Extended Bose–Hubbard model on the body-centred cubic lattice at filling 1/2

Each site of the infinite body-centred cubic lattice holds any number of bosons, n = b†b. A site has 8 neighbours.
H = −Σ_⟨ij⟩ K_ij + ½ Σ_⟨ij⟩ n_i n_j + Σ u_i, with K_ij = b_i†b_j + h.c. and u = 3n(n − 1).
Bound e, the lowest energy per site at mean density ⟨n⟩ = 1/2.

Bounds and percentage ranges are rounded outwards (lower ends down, upper ends up). Gaps and other percentages come from the printed numbers.

Anderson's bound writes H as a sum of overlapping cluster Hamiltonians h, each at least its lowest level. A chemical potential handles the density: replacing u by v = u + 3.1n shifts e by 1.55. Each h conserves N = Σ n, so small N can be diagonalized (levels at or near the minimum are rounded down, to certified floors). For the tail of large N, h is bounded by a sum of one-site floors, since ±K_ij ≤ n_i + n_j, and n_i n_j ≥ 0.
A bond has h = −K₁₂ + ½n₁n₂ + (1/8)(v₁ + v₂). On |1, 1⟩, |2, 0⟩ (symmetrized) it is [1.275, −2; −2, 1.525]. For N = 0…4 the lowest levels are 0, −0.6126, −0.604, 0.026, 1.279. For whole n the floor is 0.375n² − 0.9875n ≥ n − 2.5875 on each end, so h ≥ N − 5.175, which is at least −0.175 from N = 5 on. So e ≥ −1.55 + 4 × (−0.6126) ≥ −4.001.

For the star of bonds around a site, let h be 0.57u + 2.02n at the centre, plus the mean of 0.43u + 2n − 4K + 2n n_centre over its 8 neighbours. For N = 0…7 the lowest levels are 0, −0.533, −0.851, −1.034, −1.1168, −1.1166, −1.044, −0.908, and none is below −0.711 from there to N = 22. For whole n the floor is 1.71n² − 3.69n ≥ 0.39n − 2.37 on the centre and 0.16125n² − 0.41125n ≥ 0.39n − 0.9575 on each of 8 tips, so h ≥ 0.39N − 10.03, which is at least −1.06 from N = 23 on. The stars add up to H with u replaced by u + 4.02n, so e ≥ −2.01 − 1.1168 ≥ −3.127.

Trial states bound e from above. The best Gutzwiller product of one-site states that was found has probabilities P(0), P(1), … ≈ 0.569, 0.366, 0.061, 0.004, <0.001, … with |⟨b⟩| = 0.70. From its unrounded amplitudes, on-site energy 0.441, neighbours' interaction 0.5 and hopping −3.872 give e ≤ −2.931. Products of clusters of 2 sites, holding 1/8 of the bonds, give −2.936. Those of 4 sites, holding 1/4 of the bonds, give −2.941.

In the table, a cluster's bonds first have equal weights within a class, each with its share of its ends. Then each u, n, K_ij and n_i n_j gets its own weight. The chemical potential is optimized for every entry. Sectors up to the listed N are certified one by one, on symmetric states, which hold the lowest level by Perron–Frobenius. Gaps from the reweighted bounds to −2.941 are relative to T = 3.87, the size of the hopping energy in the cluster product.
clusters | sites | N ≤ | states in the largest sector | e ≥ (equal) | e ≥ (reweighted) | gap | seconds
bonds | 2 | 24 | 13 | −4.001 | −4.001 | 27% | 0.08
4-rings | 4, 4 | 10 | 47 | −3.443 | −3.443 | 13% | 0.1
stars | 9 | 22 | 3262 | −3.131 | −3.127 | 4.8% | 1

Once averaged over the lattice's symmetries, a state has the same ⟨n⟩, ⟨u⟩ and ⟨K⟩ throughout each class, and reweighting exploits that. The optimum of the equally weighted stars has these uncertified averages:
part | averages | its best share of the class's u or K
α: 1 site of degree 8 | ⟨n⟩ = 0.52, ⟨u⟩ = 0.426 | 0.57
β: 8 sites of degree 1 | ⟨n⟩ = 0.48, ⟨u⟩ = 0.326 | 0.43
8 bonds α–β | ⟨K⟩ = 0.98 | 1.00
After reweighting, ⟨u⟩ = 0.377 on sites and ⟨K⟩ = 0.98 on bonds. Leaving the weights of n or of u unoptimized gives −3.127 or −3.129. With all weights free, also making equivalent sites agree on every P(n) up to n = 4 adds nothing visible. At the reweighted optimum (−3.127) the 9-site cluster has N = 4 and 5 with weights 0.50 and 0.50, and P(n) ≈ 0.560, 0.382, 0.055, 0.003, <0.001, … on a site of degree 8, against 0.568, 0.368, 0.060, 0.004, <0.001, … in the cluster product. Thus −3.127 ≤ e ≤ −2.941, and the Gutzwiller bound is too high by 0.25% to 5.1% of T.

With the hopping scaled by s, using reweighted stars:
s | e ≥ | Gutzwiller e ≤ | its largest |⟨b⟩|
1/4 | −0.299 | −0.165 | 0.63
1/2 | −1.201 | −1.035 | 0.68
3/4 | −2.155 | −1.970 | 0.69
5/4 | −4.109 | −3.904 | 0.70
3/2 | −5.096 | −4.884 | 0.70
2 | −7.078 | −6.857 | 0.70
As e is concave in s, the true hopping energy at s = 1 is at least (−7.078 + 2.941)/1 = −4.137 and at most (−2.941 + 0.299)/0.75 < −3.522.